15 + 8 unequal charges on the sphere S² with the Coulomb repulsion 1/r

23 classical particles lie on the unit sphere in ℝ³: 15 of kind A with charge q = 1 and 8 of kind B with charge q = 6. A pair at chord distance r has the energy qq′ times 1/r. Enclose the lowest total energy E₀.

Bounds are rounded outwards (lower ones down, upper ones up). Unless stated otherwise, gaps come from the printed bounds, and shares of the gap are rounded so that they add up.

With t = x·y = 1 − r²/2, two unit charges have f(t) = 1/(2 − 2t)^(1/2). The zonal polynomials of S² are P₁ = t, P₂ = (3t² − 1)/2, P₃ = (5t³ − 3t)/2, P₄ = (35t⁴ − 30t² + 3)/8, … By the addition theorem, Σ_ij z_i z_j P_k(t_ij) ≥ 0 for any weights z.

First take z = q. Then any h = Σ c_k P_k ≤ f with c₁, c₂, … ≥ 0 gives E₀ ≥ [3969c₀ − 303h(1)]/2, as Σq = 63 and Σq² = 303. That is the Delsarte–Yudin problem for M = 1323/101 ≈ 13.099 equal particles. If their low multipoles vanished, a particle's partners would have Σ t^j = M⟨t^j⟩ − 1, with the uniform average ⟨t^j⟩, that is −1, 3.3663, −1, 1.6198, −1, 0.8713, … The best h of degree m touches f at the nodes t of their Gauss or Radau rule, with weights w, and proves 151.5 Σ w f. The table uses the unrounded t and w.
m | t (w) | f(t) | lower bound
1 | −0.083 (12.1) | 0.6796 | 1245
2 | −1 (2.95), 0.213 (9.15) | 0.5000, 0.7972 | 1328.3
3 | −0.632 (5.73), 0.412 (6.37) | 0.5536, 0.9220 | 1369.9
4 | −1 (1.17), −0.417 (5.65), 0.479 (5.28) | 0.5000, 0.5940, 0.9799 | 1380.5
5 | −0.892 (1.99), −0.333 (5.1), 0.493 (5.01) | 0.5140, 0.6125, 0.9932 | 1382.0

A single h touches f at the same t for all pairs, whatever their charges. Instead give pairs of the kinds a and b their own h_ab = c_ab + Σ G_k[a, b] P_k ≤ f. If the matrices G_k are positive semidefinite, each multipole term T_k = ½ Σ_ij q_i q_j G_k[a_i, a_j] P_k(t_ij) is nonnegative, and E is a constant plus Σ_pairs qq′(f − h_ab) + Σ T_k. A certificate of degree 4, checked in interval arithmetic, is
h_AA = 0.84949 + 0.6498 P₁ + 0.446 P₂ + 0.3028 P₃ + 0.1571 P₄
h_AB = 0.8456 + 0.5718 P₁ + 0.3383 P₂ + 0.1703 P₃ + 0.0581 P₄
h_BB = 0.82379 + 0.5032 P₁ + 0.2567 P₂ + 0.0988 P₃ + 0.0215 P₄
The G_k pass an exact positivity test, with determinants 2.4×10⁻⁵, 4.1×10⁻⁵, 0.00091, 2.0×10⁻⁶. The constant is qq′c_ab for each pair, less ½q² Σ_k G_k[a, a] for each particle:
E₀ ≥ 105 × 0.84949 + 720 × 0.8456 + 1008 × 0.82379 − 7.5 × 1.5557 − 144 × 0.8802 = 1389.99222.

Semidefinite programs give the best certificates. The middle columns are the dual optimum's nearest shell with at least 0.05 partners, as t (partners), and are uncertified.
degree | A around A | A around B | B around B | lower bound | seconds
1 | 0.044 (14) | −0.038 (15) | −0.127 (7) | 1246 | 0.07
2 | 0.39 (11.8) | 0.276 (10.82) | 0.143 (5.44) | 1331.1 | 0.1
4 | 0.741 (7.6) | 0.567 (5.24) | 0.351 (3.78) | 1390.0 | 0.2
6 | 0.837 (3.92) | 0.619 (5.2) | 0.335 (3.67) | 1398.12 | 0.3
8 | 0.86 (1.79) | 0.657 (5.62) | 0.343 (2.84) | 1400.77 | 0.4
13 | 0.859 (1.37) | 0.672 (5.48) | 0.366 (2.21) | 1401.641 | 0.6
22 | 0.859 (1.36) | 0.672 (5.47) | 0.365 (2.22) | 1401.644 | 1.2

The best of 800 numerical descents (point group C1) has its nearest pairs in these ranges (up to four in a row).
pairs | t (partners) | energy of all such pairs
A around A | 0.89 to 0.81 (1.87), 0.58 to 0.29 (2.27), 0.17 to −0.13 (4.8), −0.29 to −0.33 (0.27) | 89.5718
A around B | 0.71 to 0.58 (4.88), 0.4 (0.13), 0.32 to 0.23 (1.38), 0.16 to 0.06 (0.75) | 598.2545
B around B | 0.42 to 0.31 (2.5), 0.03 to −0.05 (1.75), −0.25 (0.25), −0.49 to −0.53 (0.5) | 714.4600
So 1401.644 ≤ E₀ ≤ 1402.287. Relative to the correlation energy (the 430.7 saved over random positions), the gap is 4.7% with a single h of degree 5, and with matrices 36% at degree 1, 17% at 2, 2.9% at 4, 0.97% at 6, 0.35% at 8, 0.15% at 13 and 0.15% at 22.

From unrounded values, the last gap comes from f − h on AB pairs (19%), T₂ (16%), f − h on BB pairs (9%), T₅ (9%) and other terms, each no larger (47% in all). In the degree-22 certificate, the top eigenvectors of G₁, G₂, …, times the charges, weight a B 4.95, 4.01, 2.95, 1.85, 0.79, −0.16, −0.93, −1.44 times as much as an A, against the charge ratio 6.